A two-dimensional donor in a lens-shaped cavity and an electric field

Hard parabolas keep an electron to r + z < 2 and r − z < 4, with H = −½∇² − 1/r + z, in effective atomic units. Enclose E, the lowest level that is even in y, in the continuum (y, z) plane.

Bounds are rounded outwards (lower ones down, upper ones up), as are the least and greatest ratios before they are added. Gaps come from the printed numbers.

The cavity runs from z = −2 to 1, so the free atom gives E ≥ −2 − 2.

With ξ = r + z, η = r − z and ψ = f(ξ)g(η), r(H − ε)ψ/ψ = α(ξ) + β(η) − 1, where
  αf = −ξf″ − ½f′ + (0.25ξ² − ½εξ)f,
  βg = −ηg″ − ½g′ + (−0.25η² − ½εη)g.
For positive f and g that vanish at the wall, min α + min β ≥ 1 proves E ≥ ε, and max α + max β ≤ 1 proves E ≤ ε, since (H − ε)ψ/ψ then has one sign (Barta). Put ξ = 2t in f and η = 4t in g, with derivatives in t from now on. When a quotient's numerator and denominator are expanded in t^j(1 − t)^(n − j), it is a weighted mean of the ratios of their coefficients.

At ε = −2.5:
  αf = −½t f″ − 0.25f′ + (2.5t + t²)f, and a finite α needs f″(1) = −½f′(1),
  f = (1 − t)(32 − 45t + 37t² − 16t³ + 4t⁴) = 32 − 77t + 82t² − 53t³ + 20t⁴ − 4t⁵,
  α = (19.25 − 23.75t + 14.5t² + 2.5t³ − 3t⁴ − 6t⁵ + 4t⁶)/(32 − 45t + 37t² − 16t³ + 4t⁴),
  with ratios 19.25/32 ≈ 0.6016, 91.75/147 ≈ 0.6241, 184.5/292 ≈ 0.6318, 208/322 ≈ 0.6460, 142.75/208 ≈ 0.6863, 50.25/75 ≈ 0.6700, 7.5/12 ≈ 0.6250.
  βg = −0.25t g″ − 0.125g′ + (5t − 4t²)g, and a finite β needs g″(1) = −½g′(1),
  g = (1 − t)(15 − 33t + 38t² − 20t³ + 4t⁴) = 15 − 48t + 71t² − 58t³ + 24t⁴ − 4t⁵,
  β = (6 + 27.75t − 163.5t² + 299.5t³ − 252t⁴ + 100t⁵ − 16t⁶)/(15 − 33t + 38t² − 20t³ + 4t⁴),
  with ratios 6/15 ≈ 0.4000, 63.75/57 ≈ 1.1184, 65.25/98 ≈ 0.6658, 43/102 ≈ 0.4216, 33/67 ≈ 0.4925, 15.25/25 ≈ 0.6100, 1.75/4 ≈ 0.4375.
Since 0.601 + 0.400 > 1, E ≥ −2.5.

At ε = −1.5:
  αf = −½t f″ − 0.25f′ + (1.5t + t²)f,
  f = (1 − t)(9 − 9t + 4t²) = 9 − 18t + 13t² − 4t³,
  α = (4.5 − 1.5t − 4.5t² − 3t³ + 4t⁴)/(9 − 9t + 4t²),
  with ratios 4.5/9 ≈ 0.500, 16.5/27 ≈ 0.611, 18/31 ≈ 0.581, 1.5/17 ≈ 0.088, −0.5/4 ≈ −0.125.
  βg = −0.25t g″ − 0.125g′ + (3t − 4t²)g,
  g = (1 − t)(15 − 29t + 53t² − 58t³ + 45t⁴ − 23t⁵ + 5t⁶) = 15 − 44t + 82t² − 111t³ + 103t⁴ − 68t⁵ + 28t⁶ − 5t⁷,
  β = (5.5 − 11t + 5.125t² + 66.625t³ − 211.875t⁴ + 310.125t⁵ − 249t⁶ + 107t⁷ − 20t⁸)/(15 − 29t + 53t² − 58t³ + 45t⁴ − 23t⁵ + 5t⁶),
  with ratios 5.5/15 ≈ 0.367, 33/91 ≈ 0.363, 82.125/270 ≈ 0.304, 174.375/491 ≈ 0.355, 198.125/585 ≈ 0.339, 154.375/462 ≈ 0.334, 76.25/232 ≈ 0.329, 22.75/66 ≈ 0.345, 2.5/8 ≈ 0.313.
Since 0.62 + 0.37 < 1, E ≤ −1.5.

Polynomials fitted to flatten α and β do better, and are checked exactly. Numerical solutions guide the fits and each ε. The ranges are taken at ε ≈ E, and gaps are relative to the free level's binding 2. Degrees 2, 3 and 4 gave no enclosure.
degree | range of α | range of β | lower | upper | relative gap | seconds
6 | 5.8e-4 | 0.036 | −2.05 | −1.88 | 0.085 | 0.2
8 | 4.2e-6 | 0.0017 | −1.9695 | −1.9624 | 0.0036 | 0.2
11 | 4.2e-9 | 8.0e-6 | −1.965961 | −1.965928 | 1.7e-5 | 0.2
15 | 1.4e-13 | 2.2e-9 | −1.9659445713 | −1.9659445624 | 4.5e-9 | 0.3
α and β approach the separation constants 0.5600 and 0.4400 (uncertified).

Varying the limit on r + z:
limit on r + z | lower | upper
1.4 | −1.7009 | −1.7008
1.8 | −1.9128 | −1.9127
2 | −1.9660 | −1.9659
2.8 | −2.0438 | −2.0437